An electron in a hexagonal nanocrystal with 12 facets

In nm, the crystal is cut out by x − z ≤ 9 and 2x + z ≤ 14, with their images under rotations by 60° about z. Bound the lowest eigenvalue λ of the continuum −∇² with hard walls, and the confinement energy 38.1λ/m meV for an effective mass of m = 0.2 electron masses.

Bounds are rounded outwards (lower ones down, upper ones up). Gaps, percentages and energies in meV come from the printed bounds.

facet | copies | corners | area | distance from (0, 0, 0) | copies×area/distance
x − z = 9 | 6 | (0, 0, −9), (23/3, 23√3/9, −4/3), (23/3, −23√3/9, −4/3) | 529√6/27 | 9√2/2 | 2116√3/81
2x + z = 14 | 6 | (23/3, −23√3/9, −4/3), (23/3, 23√3/9, −4/3), (0, 0, 14) | 529√15/27 | 14√5/5 | 2645√3/63

The volume is 1058√3/3 + 14812√3/27 = 24334√3/27, and a ball of that volume has a lower level (Faber–Krahn), so λ ≥ 0.1905. A trial state that is constant on scaled copies of the surface gives λ ≤ π²Σ(area/distance)/(3×volume) ≈ π²×117.97/(3×1561.0), at most 0.2487.

The section at height z has the area S = 162√3 + 36√3 z + 2√3 z² for −9 ≤ z ≤ −4/3 and 98√3 − 14√3 z + √3 z²/2 for −4/3 ≤ z ≤ 14. By Faber–Krahn in the plane it costs at least V = (2.4048255…)²π/S, so the lowest level of −f″ + Vf is a lower bound. With each slab's least V, integrate −f″ + Vf = 0.172f downwards from f(14) = 0:

down to z | largest S | V ≥ | −f′/f
13 | 0.8660 | 20.9 | 4.55
12 | 3.464 | 5.24 | 2.27
11 | 7.794 | 2.33 | 1.50
10 | 13.86 | 1.31 | 1.11
9 | 21.65 | 0.839 | 0.867
8 | 31.18 | 0.582 | 0.696
7 | 42.44 | 0.428 | 0.568
6 | 55.43 | 0.327 | 0.464
5 | 70.148 | 0.259 | 0.378
4 | 86.60 | 0.209 | 0.302
3 | 104.8 | 0.173 | 0.233
2 | 124.7 | 0.145 | 0.166
1 | 146.4 | 0.124 | 0.101
0 | 169.7 | 0.107 | 0.031
−1 | 194.9 | 0.0932 | −0.048
−2 | 203.6 | 0.0892 | −0.141
−3 | 169.7 | 0.107 | −0.242
−4 | 124.7 | 0.145 | −0.356
−5 | 86.60 | 0.209 | −0.492
−6 | 55.43 | 0.327 | −0.649
−7 | 31.18 | 0.582 | −0.672
−8 | 13.86 | 1.31 | 0.335
−9 | 3.464 | 5.24 | 2.21

With no node, λ ≥ 0.172. Among states even under x → −x and y → −y, Liu's Crouzeix–Raviart bound (10126 faces) puts the first two levels above 0.192 and 0.345. Given the second, Lehmann–Goerisch turns each Ritz upper bound into a lower one, here with polynomials on 51 tetrahedra:

degree | functions | lower | upper | gap/upper | time
2 | 61 | 0.199 | 0.215 | 7.4% | 20 ms
3 | 213 | 0.20780 | 0.20839 | 0.28% | 30 ms
4 | 514 | 0.208104 | 0.208205 | 0.049% | 60 ms
6 | 1767 | 0.208163 | 0.208176 | 0.0062% | 0.3 s

With 0.208163 ≤ λ ≤ 0.208176, the energy is 39.6550 to 39.6576 meV, of which Faber–Krahn proves 92% and the slices 83%. The lowest level that is odd under x → −x lies in [0.42784, 0.42829], by the same method, so it is 41.845 to 41.935 meV higher.